Spectral gap of a quantum graph with 14 vertices and 21 wires

The wires are AB, AK, AL, BC, CG, DE, DH, DI, EF, EG, EH, FI, FN, GJ, HK, IK, JK of length 1; BM, CD, HJ, IJ of length 3. The Hamiltonian is −d²/dx², with ψ continuous and outgoing slopes that add up to zero at each vertex, so λ₁ = 0. Bound the gap λ₂. How far does it fall when a wire is cut at its midpoint?

Bounds are rounded outwards (lower ones down, upper ones up). Percentages and ratios come from the printed bounds.

Cutting AL, BM or FN disconnects the graph, so rearrangement compares it only with an interval of the same length 29 (Nicaise): λ₂ ≥ π²/841 ≥ 0.0117.

From above, take ψ linear on each wire, with A = 2, B = 4, C = 1, D = −2, E = −2, F = −2, G = −1, H = −2, I = −2, J = −2, K = −1, L = 2, M = 12, N = −3.

wire | ℓ | ∫ψ′² | ∫ψ | ∫ψ²
AB | 1 | 4 | 3 | 28/3
AK | 1 | 9 | 1/2 | 1
AL | 1 | 0 | 2 | 4
BC | 1 | 9 | 5/2 | 7
BM | 3 | 64/3 | 24 | 208
CD | 3 | 3 | −3/2 | 3
CG | 1 | 4 | 0 | 1/3
DE | 1 | 0 | −2 | 4
DH | 1 | 0 | −2 | 4
DI | 1 | 0 | −2 | 4
EF | 1 | 0 | −2 | 4
EG | 1 | 1 | −3/2 | 7/3
EH | 1 | 0 | −2 | 4
FI | 1 | 0 | −2 | 4
FN | 1 | 1 | −5/2 | 19/3
GJ | 1 | 1 | −3/2 | 7/3
HJ | 3 | 0 | −6 | 12
HK | 1 | 1 | −3/2 | 7/3
IJ | 3 | 0 | −6 | 12
IK | 1 | 1 | −3/2 | 7/3
JK | 1 | 1 | −3/2 | 7/3
all | 29 | 169/3 | −7/2 | 896/3

With its mean removed, λ₂ ≤ (169/3)/(896/3 − (−7/2)²/29) = 19604/103789 ≤ 0.1889.

On all such functions, ∫ψ′² − 0.18∫ψ² has the diagonal (2.82, 2.033, 2.033, 2.973, 3.76, 2.82, 2.82, 2.973, 2.973, 2.187, 3.76, 0.94, 0.1533, 0.94) and the off-diagonals −1.03 for ℓ = 1 and −0.4233 for ℓ = 3. Of its pivots 2.82, 1.66, 1.39, 2.84, 3.39, 2.51, 1.59, 1.68, 1.47, 0.244, −37.2, 0.561, 0.038, 0.140, one is negative, so these functions' gap exceeds 0.18. The rest of a general ψ vanishes at the vertices, adds its energy without a cross term, and costs at least π²/9. By Cauchy–Schwarz, 1/λ₂ ≤ 1/0.18 + 9/π², so λ₂ ≥ 0.1546. Dividing the wires into equal elements, the same two arguments give:

length | nodes | lower | upper | width/upper | time
1 | 22 | 0.1654 | 0.1683 | 1.7% | 1 ms
1/2 | 51 | 0.16583 | 0.16654 | 0.43% | 4 ms
1/4 | 109 | 0.16592 | 0.16611 | 0.11% | 8 ms
1/8 | 225 | 0.165950 | 0.165994 | 0.027% | 30 ms

On a wire of length ℓ, a solution of energy k² is fixed by its end values, which allows an exact count. The number of levels below k² is Σ⌊kℓ/π⌋ plus the number of negative Gaussian pivots of the vertex matrix with diagonal Σ cot kℓ and off-diagonals −1/sin kℓ.

Here every kℓ is below π, so only the pivots count.

k | pivots, A to N | count
0.40737 | 6.95, 4.08, 3.44, 6.99, 8.36, 6.19, 3.95, 4.19, 3.70, 0.692, −75.1, 1.40, 0.072, 0.00099 | 1
0.40738 | 6.95, 4.08, 3.44, 6.99, 8.36, 6.19, 3.95, 4.19, 3.70, 0.691, −75.1, 1.40, 0.072, −7.5×10⁻⁵ | 2

The count alone gives 0.1659503 ≤ λ₂ ≤ 0.1659585, and its lower bound is 14 times the first one.

A cut only removes a constraint, so it cannot raise λ₂. The same count is repeated for each wire that lies on a loop.

cut | trial ψ at its vertices | new λ₂ ≥ | new λ₂ ≤ | change of midpoint
AK | 2, −1 | 0.088930 | 0.088932 | −46%
BC | 4, 1 | 0.092343 | 0.092344 | −44%
CD | 1, −2 | 0.14736 | 0.14737 | −11%
AB | 2, 4 | 0.10642 | 0.10643 | −36%
CG | 1, −1 | 0.12586 | 0.12587 | −24%
EG | −2, −1 | 0.15647 | 0.15648 | −5.7%
GJ | −1, −2 | 0.15917 | 0.15918 | −4.1%
HK | −2, −1 | 0.16080 | 0.16081 | −3.1%
IK | −2, −1 | 0.15824 | 0.15825 | −4.6%
JK | −2, −1 | 0.16279 | 0.16280 | −1.9%
DE | −2, −2 | 0.16593 | 0.16594 | −0.01%
DH | −2, −2 | 0.16593 | 0.16594 | −0.01%
DI | −2, −2 | 0.16558 | 0.16559 | −0.22%
EF | −2, −2 | 0.16311 | 0.16312 | −1.7%
EH | −2, −2 | 0.16595 | 0.16596 | unresolved
FI | −2, −2 | 0.16470 | 0.16471 | −0.75%
HJ | −2, −2 | 0.16587 | 0.16588 | −0.05%
IJ | −2, −2 | 0.16567 | 0.16568 | −0.17%

Among these, the largest fall is 46%, for AK.